Diffusion coefficient of an exclusion process with neighbour-dependent hopping

Each site of an infinite chain is empty (0) or holds a particle (1). Strings of adjacent sites change at these rates:
0100 ⇌ 0010: 1 both ways
0101 ⇌ 0011: 4 both ways
1100 ⇌ 1010: 4 both ways
1101 ⇌ 1011: 1 both ways
In equilibrium the sites are independent, and 0, 1 have probabilities 3/4, 1/4. Particles are conserved, so there is no gap: if nothing else is conserved, hydrodynamics predicts that a wave of small wave number k relaxes at the rate Dk². Bound the Green–Kubo coefficient D.

Bounds are rounded outwards (lower ones down, upper ones up). Percentages come from the printed bounds, and the one after “at least” is rounded down.

The density is 1/4, and the particle number's variance per site is χ = 3/16. By the Varadhan–Spohn formula, Dχ is the infimum of ΣPc(d + δG)². The sum is over the forward moves, of probability P, rate c and particle displacement d, and δG is the change in any weighted count G of local patterns. G = 0 gives Dχ ≤ (27/256) + (9/256)(4) + (9/256)(4) + (3/256) = 51/128, so D ≤ 17/8.

Upper bounds. Let N count a pattern, with * for any site. Scaling one count optimally removes b²/A, where b = ΣPc·d·δG and A = ΣPc·δG². For G = N(1*11) − N(11*1), the flux Pc, in units of 1/32768, splits by (d, δG) as (1, −1): 3780, (1, 0): 8223, (1, 1): 918, (1, 2): 135. The distinct gains from a pattern of up to 4 sites that contains no 0, alone or less its mirror image:
G | b | A | D ≤
N(1*11) | −81/2048 | 657/8192 | 2.021
N(1*11) − N(11*1) | −81/1024 | 0.1599 | 1.917

Lower bounds. Take other reversible rates a, of either sign, on the same moves, such that forward minus backward rates in a window equal h(window less its last site) − h(window less its first). Then ΣPa·δG = 0 for every G, and Cauchy–Schwarz gives Dχ ≥ (ΣPad)²/Σ(Pa²/c).
With each rule padded to 4 sites, take a = 2 for 0100→0010, 3 for 0101→0011, 3 for 1100→1010, 4 for 1101→1011. Then h = 2[*1*] + [*11] − [1*1] + [11*], where brackets test a pattern. So Dχ ≥ (15/32)²/(393/512), and D ≥ 200/131.
With each rule padded to 6 sites, take a = 3 for 001000→000100, 4 for 001001→000101, 4 for 101000→100100, 5 for 101001→100101, 9 for 001010→000110, 4 for 001011→000111, 10 for 101010→100110, 5 for 101011→100111, 9 for 011000→010100, 10 for 011001→010101, 4 for 111000→110100, 5 for 111001→110101, 9 for 011010→010110, 4 for 011011→010111, 4 for 111010→110110, −1 for 111011→110111. Then h = 3[**1**] + [**1*1] + 6[**11*] − 6[**111] − [*1**1] − 5[*1*1*] + 6[*1*11] + 6[*11**] − 6[*111*] − [1**1*] + [1*1**] + 6[11*1*] − 6[111**]. So Dχ ≥ (129/128)²/(12891/4096), and D ≥ 1.721.

Optimizing over all patterns, or all such rates, within a window:
sites | independent choices of a | D ≥ | D ≤ | seconds
2 | – | – | 2.125 | <0.01
3 | – | – | 2.125 | <0.01
4 | 2 | 1.529 | 1.917 | <0.01
5 | – | – | 1.915 | 0.01
6 | 4 | 1.721 | 1.9075 | 0.04
7 | – | – | 1.9070 | 0.2
8 | 10 | 1.889 | 1.9065 | 0.8
10 | 32 | 1.9015 | – | 1

So 1.9015 ≤ D ≤ 1.9065, a width of 0.26% of the upper bound. The uncorrelated estimate G = 0 is too high by at least 11%. With the same rates at other densities (a on 8 sites, G on 7):
density | bound from G = 0 | D ≥ | D ≤
1/28 | 1.207 | 1.198 | 1.199
1/10 | 1.540 | 1.485 | 1.489
1/2 | 2.500 | 2.079 | 2.120
3/4 | 2.125 | 1.889 | 1.907